Choosing moments to bound the energy of a seven-site cluster with 14 bonds in the Hubbard model

The seven sites have one orbital each, and the 14 bonds are 1–2–…–7, 1–4, 1–7, 2–5, 2–6, 3–7, 4–6, 4–7 and 5–7. The Hamiltonian is H = −t Σ hᵢⱼ + U Σ nᵢ↑nᵢ↓, where hᵢⱼ = Σσ (c†ᵢσ cⱼσ + h.c.) hops along a bond. Here t = 1 and U = 12, so energies are in units of t.

E₀ is the lowest energy of this finite lattice model with six electrons. Which of nine families of constraints raise a lower bound on it most cheaply?

Bounds are rounded outwards (lower ones down, upper ones up). Unless stated otherwise, gaps and percentages come from the printed numbers.

The one-electron levels are −4.112, −0.527, −0.313, 0, 1 (twice) and 2.952, so six free electrons close a shell below a gap of 0.313, at a total of −9.90. With the interaction, the best determinant found, with Sᶻ = 1, gives E₀ ≤ −3.704, and a Lanczos vector of spin 1 over 1225 determinants gives E₀ ≤ −4.763. Their difference, 1.059, serves as the correlation energy.

A ground state makes the matrix ⟨A†B⟩ positive semidefinite for A, B in any list of operators, and has ⟨A†(Σnᵢ − 6)⟩ = 0, so the least ⟨H⟩ under these conditions is a lower bound. The first list has 1, cᵢσ, nᵢ, nᵢ↑nᵢ↓, cᵢ↑cᵢ↓, the spins Sᵢ and their adjoints. Averaging over spin rotations and the eight permutations of the sites that preserve H leaves 68 unknown moments, and the bound is −9.661. No state has the optimal moments found. They make site 2 empty, single and double with probabilities p₀ = 0.000, p₁ = 1.000 and p₂ = 0.000, for which Cauchy–Schwarz limits √(⟨h₁₂⟩² + ⟨h₂₃⟩² + ⟨h₂₅⟩² + ⟨h₂₆⟩²) to √(8p₁)(√p₀ + √p₂) = 0.00, yet they have √(0.636² + 0.636² + 0.636² + 0.636²) = 1.27.

At site 1 the equations of motion are
  [c₁↑, H] = −c₂↑ − c₄↑ − c₇↑ + 12n₁↓c₁↑,
  [n₁↓c₁↑, H] = 12n₁↓c₁↑ − (n₁↓c₂↑ − S⁻₁c₂↓ + c†₂↓c₁↑c₁↓) − (n₁↓c₄↑ − S⁻₁c₄↓ + c†₄↓c₁↑c₁↓) − (n₁↓c₇↑ − S⁻₁c₇↓ + c†₇↓c₁↑c₁↓).
They suggest some of these nine candidates, each taken together with adjoints, spin-rotated images and i ↔ j:
- Hubbard operators: nᵢ↓cᵢ↑ on the 7 sites
- bond hops: c†ᵢσ cⱼσ′ on the 14 bonds
- bond pairs: cᵢσ cⱼσ′ on the 14 bonds
- spin-dressed electrons: Sᶻᵢcⱼ↑ + S⁻ᵢcⱼ↓ on the 14 bonds
- pair-dressed holes: c†ⱼ↓cᵢ↑cᵢ↓ on the 14 bonds
- spin twists: Sᵢ×Sⱼ on the 14 bonds
- assisted hops: Σσ (nᵢ,−σ − ½)c†ᵢσ cⱼσ on the 14 bonds
- distant spin dressings: Sᶻᵢcₖ↑ + S⁻ᵢcₖ↓ on the 7 pairs i, k two bonds apart
- three-site density matrices: ρ ⪰ 0 on the 30 connected triples

Each round tries every candidate left. The table gives the share of the remaining gap that it closes, and in brackets the moments that it adds. Of those that close at least 2% and a third of the round's largest share, the best per added moment is kept. A row ends when its family is kept. We stop after six rounds. Figures for sets whose bounds aren't printed use unrounded values.

candidate | round 1 | round 2 | round 3 | round 4 | round 5 | round 6
Hubbard operators | 68% (24)
bond hops | 45% (125) | 14% (115) | 10% (101) | 2% (69) | 3% (31) | 10% (97)
bond pairs | 31% (77) | 0.3% (67) | 3% (67) | 0% (53) | 2% (21) | 1% (21)
spin-dressed electrons | 0% (127) | 70% (133) | 64% (167)
pair-dressed holes | 35% (113) | 3% (137) | 2% (175) | 12% (195) | 11% (101) | 12% (101)
spin twists | 0% (21) | 0% (21) | 0.2% (21) | 0% (21) | 0% (7) | 0% (7)
assisted hops | 44% (267) | 13% (248) | 7% (248) | 0.4% (236) | 11% (74)
distant spin dressings | 0% (46) | 49% (52)
three-site density matrices | 52% (548) | 53% (524) | 24% (504) | 39% (410)

round | added | moments | largest block | seconds for the kept set | E₀ ≥ | gap/correlation energy
1 | Hubbard operators | 92 | 8 | 0.04 | −6.333 | 148%
2 | distant spin dressings | 144 | 13 | 0.09 | −5.569 | 76%
3 | spin-dressed electrons | 311 | 23 | 0.2 | −5.050 | 27%
4 | three-site density matrices | 721 | 23 | 0.7 | −4.939 | 17%
5 | assisted hops | 795 | 28 | 0.8 | −4.920 | 15%
6 | pair-dressed holes | 896 | 33 | 1 | −4.901 | 13%

The spin-dressed electrons work together with the Hubbard operators: they raise the bound by under 0.001 in round 1, but by 1.104 in round 2. Once the distant spin dressings are in, the gain from three-site density matrices falls from 0.831 to 0.197. Leaving one family out of the final set multiplies its gap by 4.8 (Hubbard operators), 1.60 (distant spin dressings), 3.5 (spin-dressed electrons), 1.69 (three-site density matrices), 1.14 (assisted hops) and 1.14 (pair-dressed holes).

Here are some uncertified moments of the optima found, beside the symmetry-averaged trial state's. Spin correlations are left out where the energy needn't fix them yet.

moment | round 1 | round 2 | round 6 | trial state
⟨n₁⟩ | 0.908 | 0.908 | 0.897 | 0.894
⟨n₂⟩ | 0.872 | 0.845 | 0.859 | 0.846
⟨n₄⟩ | 0.815 | 0.831 | 0.809 | 0.812
⟨n₅⟩ | 0.841 | 0.838 | 0.865 | 0.870
⟨n₁↑n₁↓⟩ | 0.008 | 0.009 | 0.012 | 0.012
⟨n₂↑n₂↓⟩ | 0.008 | 0.008 | 0.013 | 0.012
⟨n₄↑n₄↓⟩ | 0.022 | 0.023 | 0.020 | 0.019
⟨n₅↑n₅↓⟩ | 0.019 | 0.020 | 0.019 | 0.018
⟨h₁₂⟩ | 0.533 | 0.407 | 0.345 | 0.307
⟨h₁₄⟩ | 0.536 | 0.438 | 0.460 | 0.450
⟨h₂₅⟩ | 0.525 | 0.467 | 0.488 | 0.481
⟨h₄₅⟩ | 0.480 | 0.431 | 0.303 | 0.244
⟨h₄₇⟩ | 0.675 | 0.828 | 0.804 | 0.909
⟨S₁·S₂⟩ | – | – | 0.017 | 0.146
⟨S₁·S₄⟩ | – | – | −0.115 | −0.082
⟨S₂·S₅⟩ | – | – | −0.126 | −0.081
⟨S₄·S₅⟩ | – | – | −0.052 | −0.001

The mean occupations per one-electron orbital, each rounded on its own, are:

level | round 1 | round 2 | round 6 | trial state
−4.112 | 1.843 | 1.699 | 1.623 | 1.583
−0.527 | 1.208 | 1.294 | 1.314 | 1.350
−0.313 | 1.056 | 1.138 | 1.029 | 1.032
0.000 | 0.943 | 0.950 | 0.962 | 1.000
1.000 | 0.475 | 0.412 | 0.448 | 0.408
2.952 | 0.001 | 0.096 | 0.177 | 0.219

With the multipliers checked in interval arithmetic, the families kept give −4.901 ≤ E₀ ≤ −4.763. For other values of U, here is the bracket with the first list and Hubbard operators, and the share of it that one more family closes.

U | −8 | −2 | 1 | 2 | 4 | 8 | 16
E₀ ≤ | −27.699 | −13.349 | −8.637 | −7.772 | −6.603 | −5.364 | −4.418
E₀ ≥ | −28.693 | −13.750 | −8.939 | −8.344 | −7.629 | −6.841 | −5.975
bond hops | 0.4% | 0% | 2% | 2% | 13% | 17% | 12%
bond pairs | 0% | 0% | 0% | 0% | 1% | 1% | <0.1%
spin-dressed electrons | 12% | 19% | 53% | 56% | 66% | 70% | 70%
pair-dressed holes | 15% | 9% | 5% | 3% | 3% | 3% | 2%
spin twists | 0% | 0% | 0% | 0% | 0% | 0% | 0%
assisted hops | 10% | 0% | 1% | 0.1% | 5% | 9% | 18%
distant spin dressings | 10% | 28% | 54% | 41% | 42% | 46% | 49%
three-site density matrices | 53% | 33% | 46% | 38% | 42% | 48% | 56%